Four particles on a line with contact forces, of masses 1, 1, 1 and 1

In the 1D continuum (ħ = 1), four particles with masses 1, 1, 1 and 1 have
H = p₁²/2 + p₂²/2 + p₃²/2 + p₄²/2 − 3δ(x₁₂) − 6δ(x₁₃) − 3δ(x₁₄) + δ(x₂₃) + δ(x₂₄) − 2δ(x₃₄).
E is the bottom of the spectrum at zero total momentum, with no exchange symmetry imposed. Here xᵢⱼ = xᵢ − xⱼ.

Final and intermediate bounds are rounded outwards (lower ones down, upper ones up). Percentage gaps come from the printed bounds.

1. Pairs. If the momentum k is conjugate to a separation x, the lowest level of ak² − gδ(x) is −g²/(4a). A sum of such terms is at least the sum of their minima, and repulsions can be dropped. If each particle splits its kinetic energy equally among its attractive pairs, they get a = 2/3, 5/12, 5/12, 1/2, and E ≥ −(9/(2/3) + 36/(5/12) + 9/(5/12) + 4/(1/2))/4 = −259/8 ≥ −32.38.

2. Local energy. The kinks of ψ = exp(−(1/2)(3|x₁₂| + 6|x₁₃| + 3|x₁₄| − |x₂₃| − |x₂₄| + 2|x₃₄|)) cancel every δ. With the particles in a given order, ψ decays along each gap at a rate that sums the coefficients across it. Let Q = Σ (change of rate at a particle)²/(its mass). With rates in units of 1/2, Hψ/ψ = −(1/8)Q. Up to symmetry the orders are
1234: rates 12, 7, 4; Q = 12² + 5² + 3² + 4² = 194
1243: rates 12, 7, 7; Q = 12² + 5² + 7² = 218
1324: rates 12, 7, 4; Q = 12² + 5² + 3² + 4² = 194
1342: rates 12, 7, 1; Q = 12² + 5² + 6² + 1² = 206
1423: rates 12, 10, 7; Q = 12² + 2² + 3² + 7² = 206
1432: rates 12, 10, 1; Q = 12² + 2² + 9² + 1² = 230
2134: rates 1, 7, 4; Q = 1² + 6² + 3² + 4² = 62
2143: rates 1, 7, 7; Q = 1² + 6² + 7² = 86
2314: rates 1, 10, 4; Q = 1² + 9² + 6² + 4² = 134
2413: rates 1, 7, 7; Q = 1² + 6² + 7² = 86
3124: rates 7, 7, 4; Q = 7² + 3² + 4² = 74
3214: rates 7, 10, 4; Q = 7² + 3² + 6² + 4² = 110
By Barta's inequality the worst order, 1432, gives E ≥ −(1/8)·230 = −28.75.

3. The same ψ as a trial state. An order's weight is its relative multiplicity (1 unless marked) over the product of its rates:
Σ weights = 1/336 + 1/588 + 1/336 + 1/84 + 1/840 + 1/120 + 1/28 + 1/49 + 1/40 + 1/49 + 1/196 + 1/280 = 39/280 ≤ 0.13929,
Σ weights·Q = 194/336 + 218/588 + 194/336 + 206/84 + 206/840 + 230/120 + 62/28 + 86/49 + 134/40 + 86/49 + 74/196 + 110/280 = 3133/196 ≥ 15.984,
so E ≤ −(1/8)·15.984/0.13929 ≤ −14.34.

Result: −28.75 ≤ E ≤ −14.34. Relative to the trial state's total binding, 14.34, the gaps are 126% (equal shares) and 100% (local energy). Orders equivalent to 1432 hold 6.0% of ψ², and those equivalent to 2134, with the largest weight, hold 25.6%.

The same argument bounds each pair of fragments. Their largest Q (0 for one without attraction) add up to one of these values, each shown for one split:
234 and 1: 2² + 3² + 1² = 14
134 and 2: 9² + 1² + 8² = 146
124 and 3: 6² + 4² + 2² = 56
123 and 4: 9² + 7² + 2² = 134
34 and 12: 2² + 2² + 3² + 3² = 26
24 and 13: 6² + 6² = 72
23 and 14: 3² + 3² = 18
So the break-up threshold is at least −(1/8)·146 = −18.25, which is too low for −14.34 to prove binding.

Second case. Four particles with masses 1, 1, 1 and 1 have
H = p₁²/2 + p₂²/2 + p₃²/2 + p₄²/2 − 3δ(x₁₂) + δ(x₁₃) − 6δ(x₁₄) − 2δ(x₂₃) − δ(x₂₄) − 2δ(x₃₄).

1. Pairs. If each particle splits its kinetic energy equally among its attractive pairs, they get a = 5/12, 5/12, 5/12, 1/3, 5/12, and E ≥ −(9/(5/12) + 36/(5/12) + 2·4/(5/12) + 1/(1/3))/4 = −32.55.

2. Local energy. The kinks of ψ = exp(−(1/2)(3|x₁₂| − |x₁₃| + 6|x₁₄| + 2|x₂₃| + |x₂₄| + 2|x₃₄|)) cancel every δ. With rates in units of 1/2, Hψ/ψ = −(1/8)Q. Up to symmetry the orders are
1234: rates 8, 8, 9; Q = 8² + 1² + 9² = 146
1243: rates 8, 8, 3; Q = 8² + 5² + 3² = 98
1324: rates 8, 13, 9; Q = 8² + 5² + 4² + 9² = 186
1342: rates 8, 13, 6; Q = 8² + 5² + 7² + 6² = 174
1423: rates 8, 5, 3; Q = 8² + 3² + 2² + 3² = 86
1432: rates 8, 5, 6; Q = 8² + 3² + 1² + 6² = 110
2134: rates 6, 8, 9; Q = 6² + 2² + 1² + 9² = 122
2143: rates 6, 8, 3; Q = 6² + 2² + 5² + 3² = 74
2314: rates 6, 5, 9; Q = 6² + 1² + 4² + 9² = 134
2413: rates 6, 13, 3; Q = 6² + 7² + 10² + 3² = 194
3124: rates 3, 13, 9; Q = 3² + 10² + 4² + 9² = 206
3214: rates 3, 5, 9; Q = 3² + 2² + 4² + 9² = 110
By Barta's inequality the worst order, 3124, gives E ≥ −(1/8)·206 = −25.75.

3. The same ψ as a trial state.
Σ weights = 1/576 + 1/192 + 1/936 + 1/624 + 1/120 + 1/240 + 1/432 + 1/144 + 1/270 + 1/234 + 1/351 + 1/135 ≤ 0.049609,
Σ weights·Q = 146/576 + 98/192 + 186/936 + 174/624 + 86/120 + 110/240 + 122/432 + 74/144 + 134/270 + 194/234 + 206/351 + 110/135 = 1283/216 ≥ 5.9398,
so E ≤ −(1/8)·5.9398/0.049609 ≤ −14.96.

Result: −25.75 ≤ E ≤ −14.96. Relative to the trial state's total binding, 14.96, the gaps are 118% (equal shares) and 72.1% (local energy). Orders equivalent to 3124 hold 5.7% of ψ², and those equivalent to 1423, with the largest weight, hold 16.8%.

The same argument bounds each pair of fragments. Their largest Q (0 for one without attraction) add up to one of these values, each shown for one split:
234 and 1: 3² + 1² + 4² = 26
134 and 2: 1² + 7² + 8² = 114
124 and 3: 9² + 2² + 7² = 134
123 and 4: 5² + 4² + 1² = 42
24 and 13: 1² + 1² = 2
23 and 14: 2² + 2² + 6² + 6² = 80
So the break-up threshold is at least −(1/8)·134 = −16.75, which is too low for −14.96 to prove binding.

Third case. Four particles with masses 1, 1, 1 and 1 have
H = p₁²/2 + p₂²/2 + p₃²/2 + p₄²/2 + δ(x₁₂) − 2δ(x₁₄) − δ(x₂₃) − 2δ(x₂₄) − 3δ(x₃₄).

1. Pairs. If each particle splits its kinetic energy equally among its attractive pairs, they get a = 2/3, 1/2, 5/12, 5/12, and E ≥ −(4/(2/3) + 1/(1/2) + 4/(5/12) + 9/(5/12))/4 = −9.8.

2. Local energy. The kinks of ψ = exp(−(1/2)(−|x₁₂| + 2|x₁₄| + |x₂₃| + 2|x₂₄| + 3|x₃₄|)) cancel every δ. With rates in units of 1/2, Hψ/ψ = −(1/8)Q. Up to symmetry the orders are
1234: rates 1, 5, 7; Q = 1² + 4² + 2² + 7² = 70
1243: rates 1, 5, 4; Q = 1² + 4² + 1² + 4² = 34
1324: rates 1, 5, 7; Q = 1² + 4² + 2² + 7² = 70
1342: rates 1, 5, 2; Q = 1² + 4² + 3² + 2² = 30
1423: rates 1, 4, 4; Q = 1² + 3² + 4² = 26
1432: rates 1, 4, 2; Q = 1² + 3² + 2² + 2² = 18
2134: rates 2, 5, 7; Q = 2² + 3² + 2² + 7² = 66
2143: rates 2, 5, 4; Q = 2² + 3² + 1² + 4² = 30
2314: rates 2, 4, 7; Q = 2² + 2² + 3² + 7² = 66
2413: rates 2, 5, 4; Q = 2² + 3² + 1² + 4² = 30
3124: rates 4, 5, 7; Q = 4² + 1² + 2² + 7² = 70
3214: rates 4, 4, 7; Q = 4² + 3² + 7² = 74
By Barta's inequality the worst order, 3214, gives E ≥ −(1/8)·74 = −9.25.

3. The same ψ as a trial state.
Σ weights = 1/35 + 1/20 + 1/35 + 1/10 + 1/16 + 1/8 + 1/70 + 1/40 + 1/56 + 1/40 + 1/140 + 1/112 = 69/140 ≤ 0.49286,
Σ weights·Q = 70/35 + 34/20 + 70/35 + 30/10 + 26/16 + 18/8 + 66/70 + 30/40 + 66/56 + 30/40 + 70/140 + 74/112 = 243/14 ≥ 17.357,
so E ≤ −(1/8)·17.357/0.49286 ≤ −4.402.

Result: −9.25 ≤ E ≤ −4.402. Relative to the trial state's total binding, 4.402, the gaps are 123% (equal shares) and 110% (local energy). Orders equivalent to 3214 hold 1.8% of ψ², and those equivalent to 1432, with the largest weight, hold 25.4%.

The same argument bounds each pair of fragments. Their largest Q (0 for one without attraction) add up to one of these values, each shown for one split:
234 and 1: 4² + 1² + 5² = 42
134 and 2: 2² + 3² + 5² = 38
124 and 3: 1² + 3² + 4² = 26
123 and 4: 1² + 2² + 1² = 6
34 and 12: 3² + 3² = 18
24 and 13: 2² + 2² = 8
23 and 14: 1² + 1² + 2² + 2² = 10
So the break-up threshold is at least −(1/8)·42 = −5.25, which is too low for −4.402 to prove binding.